Temple and Schur bounds for V₅ as a 5-site fragment of the honeycomb lattice

All 5 sites are V⁴⁺ (s = 1/2). H = Σ J Sᵢ·Sⱼ over 4 bonds (model values, cm⁻¹):
J = 60 on 1–3, 2–4, 3–5
J = 50 on 3–4
Bound E(S), the lowest energy of total spin S, and find the ground state's spin.

Bounds are rounded outwards (lower ones down, upper ones up), and the squared elements w and the terms of Schur's sum are rounded up. Errors and differences come from the printed numbers.

With S(…) summing spins, H is H₀ = 60 S(1,5)·S₃ + 60 S₂·S₄ plus V = 50 S₃·S₄. If S(1,5), S(1,3,5) and S(2,4) have spins a, b and c, H₀ has Kambe's levels ε = −30 a(a+1) + 30 b(b+1) + 30 c(c+1) − 67.5. Also 50 S₃·S₄ ≥ −50×(1/2)×(1/2 + 1) = −37.5.

By Weyl, a sector's nth level is at least its nth ε − 37.5; ρ is this bound for n = 2. Its first Kambe state has ⟨H⟩ = η ≥ E, where each bond of V adds J × projection factors × the dot product of the groups it joins. V's squared elements w to other states follow from 6j symbols, and only nonzero ones are listed. Temple gives E ≥ η − Σw/(ρ − η) if η < ρ. The Schur complement gives E ≥ L if L < ρ and Σ w/(ε − 37.5 − L) ≤ η − L.

S = 1/2, 5 multiplets: (a, b, c) = (1, 1/2, 0) at ε = −105, (0, 1/2, 0) at −45, (1, 1/2, 1) at −45, (0, 1/2, 1) at 15, …
  η = −105 + 0 = −105, and ρ = −82.5.
  To (1, 1/2, 1) at −45: w = 50²×1/48 < 52.09
  To (1, 3/2, 1) at 45: w = 50²×1/6 < 416.7
  Temple: E ≥ −105 − 468.79/22.5 ≥ −125.84.
  Schur: L = −110.41 works, as 52.09/27.91 + 416.7/117.91 ≤ 1.867 + 3.535 = 5.402 ≤ 5.41.

S = 3/2, 4 multiplets: (a, b, c) = (1, 1/2, 1) at ε = −45, (1, 3/2, 0) at −15, (0, 1/2, 1) at 15, (1, 3/2, 1) at 45.
  η = −45 + 50×(−1/3)×(1/2)×(1/2) = −295/6, between −49.167 and −49.166, and ρ = −52.5.
  To (1, 3/2, 0) at −15: w = 50²×1/12 < 208.4
  To (1, 3/2, 1) at 45: w = 50²×5/36 < 347.3
  Temple fails, as η ≥ ρ.
  Schur: L = −67.6 works, as 208.4/15.1 + 347.3/75.1 ≤ 13.802 + 4.625 = 18.427 ≤ 18.433.

Diagonalization certifies −109.260 ≤ E(1/2) ≤ −109.259. Errors from that upper end, relative to η − E ≈ −105 + 109.259 = 4.259, with Schur and Ritz keeping the lowest Kambe states exactly:
  Weyl: ≥ −142.5 (780%)
  Temple: ≥ −125.84 (389%)
  1 state: ≥ −110.41 (27%), ≤ −105 (100%)
  3 to 4 states: ≥ −109.75 (12%), ≤ −105.75 (82%)

For other spins Weyl gives E(5/2) ≥ 7.5 from (1, 3/2, 1). So S = 1/2 is lowest, by between −67.6 + 109.259 = 41.659 and −49.166 + 109.26 = 60.094 cm⁻¹.